A quantum dot of six unit cubes in two layers

Layer 1:
· · ·
A B ·
C · ·

Layer 2:
· · D
· E F
· · ·

Layers are stacked along z, with x to the right and y up the page. Bound the lowest eigenvalue λ of the continuum −∇² in the union of A to F, with ψ = 0 on its surface. Is the seven-point finite-difference eigenvalue a bound here?

Bounds are rounded outwards (lower ones down, upper ones up). Gaps come from the printed bounds.

Enlarging the dot lowers λ, so the enclosing 3×3×2 box gives λ ≥ π²(1/9 + 1/9 + 1/4) ≥ 4.660. The ball of the same volume 6, with a radius just under 1.1273, lies lower too (Faber–Krahn), so λ ≥ π²/1.1273² ≥ 7.766. Along a wall-to-wall chord of length ℓ, the kinetic energy is at least π²/ℓ² per unit probability. Summed over the axis-parallel chords through a point, 1/ℓ² is 1/4 + 1/4 + 1 = 3/2 in A, B, E and F; 1/4 + 1 + 1 = 9/4 in C and D. So λ ≥ 3π²/2 ≥ 14.80.

A plane section, which costs at least its own lowest level (certified separately), can replace two of the chords. Each cube then pays for its section and for the chord normal to it.

normal | sections and their lower bounds | a cheapest cube | λ ≥
x | AC, BE, DF 12.33 | A: 12.33 + π²/4 | 14.79
y | ABEF 8.58; C, D 19.73 | A: 8.58 + π²/4 | 11.04
z | ABC, DEF 9.58 | B: 9.58 + π²/4 | 12.04

The inscribed 2×1×1 box AB gives λ ≤ 9π²/4 ≤ 22.21. A better trial state mixes the normalized ground states of four boxes, each extended by zero: u₁ on AB (2×1×1, level 22.21), u₂ on AC (1×2×1, level 22.21), u₃ on BE (1×1×2, level 22.21) and u₄ on EF (2×1×1, level 22.21). Where they overlap, (∫uᵢuⱼ, ∫∇uᵢ·∇uⱼ) is (0.360, 5.34) for u₁u₂, u₁u₃ and u₃u₄. These are rounded to the safe side, and ψ = 5u₁ + 3u₂ + 5u₃ + 3u₄ has ∫ψ² ≥ 107.6 and ∫|∇ψ|² ≤ 2097.68, so λ ≤ 19.50.

Hersch's method gives each shared face its own number p, and adds p∫ψ² over that face to the energy on one side and −p∫ψ² on the other, which changes nothing in total. Each cube then separates into intervals with these Robin coefficients at their ends (∞ at walls), and λ is at least the lowest cube's level. The table gives each interval's two coefficients and its ground state, with rounded constants and coordinates measured within the cube, and adds up the exact levels, each rounded down.

cube | x ends: ground state | y | z | level ≥
A | (∞, −0.7): sin(0.921x) | (2, ∞): sin(2.29(1−y)) | (∞, ∞): sin(πz) | 0.84 + 5.23 + 9.86 = 15.93
B | (0.7, ∞): sin(1.92(1−x)) | (∞, ∞): sin(πy) | (∞, 0): sin(πz/2) | 3.68 + 9.86 + 2.46 = 16.00
C | (∞, ∞): sin(πx) | (∞, −2): sinh(1.92y) | (∞, ∞): sin(πz) | 9.86 − 3.67 + 9.86 = 16.05
D | (∞, ∞): sin(πx) | (−2, ∞): sinh(1.92(1−y)) | (∞, ∞): sin(πz) | 9.86 − 3.67 + 9.86 = 16.05
E | (∞, 0.7): sin(1.92x) | (∞, ∞): sin(πy) | (0, ∞): cos(πz/2) | 3.68 + 9.86 + 2.46 = 16.00
F | (−0.7, ∞): sin(0.921(1−x)) | (∞, 2): sin(2.29y) | (∞, ∞): sin(πz) | 0.84 + 5.23 + 9.86 = 15.93

Hence λ ≥ 15.93, set by A and F, which beats the planes' 14.79. Subdividing tightens this. Each row below uses the optimal p on its grid for the lower bound, and Rayleigh–Ritz with piecewise triquadratic functions for the upper one. Graded parts grow as 1:3:5 from both ends.

parts per side | numbers p | functions | lower | upper | gap/upper | time
1 | 5 | 11 | 16.00 | 18.24 | 12% | 10 ms
2 equal | 92 | 207 | 16.75 | 17.99 | 6.9% | 30 ms
4 equal | 944 | 2303 | 17.30 | 17.84 | 3.0% | 0.2 s
4 graded | 944 | 2303 | 17.41 | 17.81 | 2.2% | 0.2 s
6 graded | 3420 | 8591 | 17.58 | 17.79 | 1.2% | 1.2 s

On a box, the seven-point Laplacian always underestimates λ. On this region it gives, in floating point:

spacing | inner points | eigenvalue | verdict
1/2 | 11 | 16.27 | too low
1/3 | 68 | 17.34 | too low
1/4 | 207 | 17.64 | inside the enclosure
1/6 | 875 | 17.80 | too high
1/8 | 2303 | 17.83 | too high
1/12 | 8591 | 17.83 | too high

It errs on both sides, so it is no bound of either kind.